Free energy of the lattice gas on the triangular lattice with two types of bond

The infinite triangular lattice has sites A, B and C in each cell (x,y). With a bare letter meaning cell 0, the bonds of type 1 are the translates of A–B(−1,0), A–B(0,−1), A–C, A–C(0,−1), B–C and B–C(1,0); those of type 2 are the translates of A–B, A–C(1,−1) and B–C(1,−1). Each site holds n = 0 or 1 particles. The Boltzmann weight has a factor (5/4)^(nᵢnⱼ) for each bond of type 1, (1/5)^(nᵢnⱼ) for each bond of type 2 and 8^nᵢ for each site. Z sums these weights on a box of N sites with free boundaries. Bound p = lim (ln Z)/N, which is −βf per site.

Bounds are rounded outwards (lower ones down, upper ones up). Gaps and percentages come from the printed numbers.

Give the states 0, 1 independent probabilities (4/11, 7/11) on every site. By Gibbs–Bogoliubov, p is at least any state's entropy plus its mean log weight, here 0.6555 + (98/121) ln(5/4) + (49/121) ln(1/5) + (7/11) ln 8, so p ≥ 1.5077.

Order the sites by y, then x, then letter, and write the weight as a product of one factor W per site, which depends on that site and on a few earlier ones, its shield. Summing over the last site turns its W into a number R(shield), and so on backwards, so each site multiplies Z by between min R and max R. Moving a positive factor from some sites in one W to their translates in another leaves p unchanged, and can make R more even. Each site is numbered 0, and its shield 1, 2, … is the first k of its list, but always includes those before the semicolon, with which it interacts.
A: B(−1,0), C(1,−1), C(0,−1), B(0,−1); C(2,−1), C(−1,0), B(1,−1), C(3,−1), C(−2,0), B(−2,0)
B: A, C(1,−1); C(2,−1), B(−1,0), B(1,−1), C(−1,0), C(3,−1), B(2,−1), C(−2,0), B(−2,0)
C: B, A, B(−1,0); C(−1,0), C(2,−1), C(−2,0), B(−2,0), B(1,−1), C(1,−1), C(3,−1)

With nothing moved, only the sites that interact with site 0 matter.
A: W = (5/4)^(n₀n₁ + n₀n₃ + n₀n₄) · (1/5)^(n₀n₂) · 8^n₀, so R(0000) = 9, R(0001) = R(0010) = R(1000) = 11, R(0011) = R(1001) = R(1010) = 27/2, R(0100) = 1 + 8/5 = 13/5, R(0101) = R(0110) = R(1100) = 3, R(0111) = R(1101) = R(1110) = 7/2, R(1011) = 1 + 125/8 = 133/8, R(1111) = 33/8.
B: W = (1/5)^(n₀n₁ + n₀n₂) · 8^n₀, so R(00) = 1 + 8 = 9, R(01) = R(10) = 1 + 8/5 = 13/5, R(11) = 1 + 8/25 = 33/25.
C: W = (5/4)^(n₀n₁ + n₀n₂ + n₀n₃) · 8^n₀, so R(000) = 1 + 8 = 9, R(001) = R(010) = R(100) = 1 + 10 = 11, R(011) = R(101) = R(110) = 1 + 25/2 = 27/2, R(111) = 1 + 125/8 = 133/8.
Hence 13/5 × 33/25 × 9 ≤ e^(3p) ≤ 133/8 × 9 × 133/8, and 1.143 ≤ p ≤ 2.607.

At k = 2, move factors from 1 of A to 0 of B; 4 of A to 0 of B; 2 of A to 0 of C; 1 of B to 0 of A; 2 of B to 0 of C; 1 of C to 0 of B and 1,2 of B to 0,2 of A.
A: W = (5/4)^(n₀n₁ + n₀n₃ + n₀n₄) · (1/5)^(n₀n₂) · 8^n₀ · (6/7)^(n₁ + n₄) · 2^n₂ · (6/23)^n₀ · (23/14)^(n₀n₂), so R(0000) = 3.087, R(0001) = R(1000) = 3.093, R(0010) = 3.609, R(0011) = R(1010) = 3.652, R(0100) = 3.371, R(0101) = R(1100) = 3.184, R(0110) = 3.714, R(0111) = R(1110) = 3.551, R(1001) = 3.130, R(1011) = 0.7347 + 2.9947 ≈ 3.729, R(1101) = 1.4694 + 1.5743 ≈ 3.044, R(1111) = 3.437.
B: W = (1/5)^(n₀n₁ + n₀n₂) · 8^n₀ · (7/6)^(2n₀) · (23/6)^(n₁ + n₂) · (15/13)^n₀ · (14/23)^(n₁n₂), so R(00) = 1 + 12.56 = 13.56, R(01) = R(10) = 3.833 + 9.632 ≈ 13.47, R(11) = 8.94 + 4.50 = 13.44.
C: W = (5/4)^(n₀n₁ + n₀n₂ + n₀n₃) · 8^n₀ · (1/2)^n₀ · (6/23)^n₀ · (13/15)^n₁, so R(000) = 1 + 1.043 = 2.043, R(001) = R(010) = 1 + 1.304 = 2.304, R(011) = 1 + 1.630 = 2.630, R(100) = 0.867 + 1.130 = 1.997, R(101) = R(110) = 0.867 + 1.413 = 2.280, R(111) = 0.867 + 1.766 = 2.633.
Hence, rounding outwards, 3.043 × 13.43 × 1.997 ≤ e^(3p) ≤ 3.730 × 13.57 × 2.633, and 1.467 ≤ p ≤ 1.631.

Next, arbitrary moved factors are optimized for each side separately, the lower one by a local search. The upper bound is then the Markov entropy decomposition, which replaces the entropy per site by that of a site given its shield. Gaps are relative to Δ = p − 1.4421, the gain over uniformly random states, which is 0.120 at the midpoint of the best bounds.
k | shield states | p ≥ | p ≤ | gap/Δ | time
2 | 28 | 1.5580 | 1.5675 | 7.9% | 0.2 s
3 | 32 | 1.5582 | 1.5662 | 6.7% | 0.2 s
4 | 48 | 1.5608 | 1.5643 | 2.9% | 0.2 s
5 | 96 | 1.56194 | 1.56279 | 0.71% | 0.2 s
6 | 192 | 1.56207 | 1.56262 | 0.46% | 0.4 s
7 | 384 | 1.562313 | 1.562381 | 0.057% | 0.5 s
8 | 768 | 1.562336 | 1.562362 | 0.022% | 1 s
9 | 1,536 | 1.562342 | 1.562357 | 0.013% | 5 s
10 | 3,072 | 1.5623452 | 1.5623535 | 0.0069% | 29 s

Adding B(1,−1) for A, C(3,−1) for B and B(−2,0) for C at k = 7 divides the gap by 8.1, while adding C(2,−1) for B at k = 3 removes 16% of it. The Bethe approximation, 1.5763, lies 12% of Δ above the best upper bound. At k = 7, the upper bound is 2.607 with nothing moved, 1.6310 with one-site factors, 1.562696 with pairs, 1.562391 with triples and 1.562381 with four-site factors, as with all factors.

The local distribution that attains the k = 10 upper bound has, uncertified, ⟨nᵢnⱼ⟩ = 0.401 on type 1, ⟨nᵢnⱼ⟩ = 0.334 on type 2 and ⟨nᵢ⟩ = 0.626, against 0.405, 0.405 and 0.636 in the product state. With the weight 8^(nᵢ) changed to w^(nᵢ), w = 800/101 gives p ≤ 1.5561333 and w = 202/25 gives p ≤ 1.5685870. As p is convex in ln w, with slope ⟨nᵢ⟩, chords to p ≥ 1.5623452 prove 0.6242 ≤ ⟨nᵢ⟩ ≤ 0.6273, averaged over sites.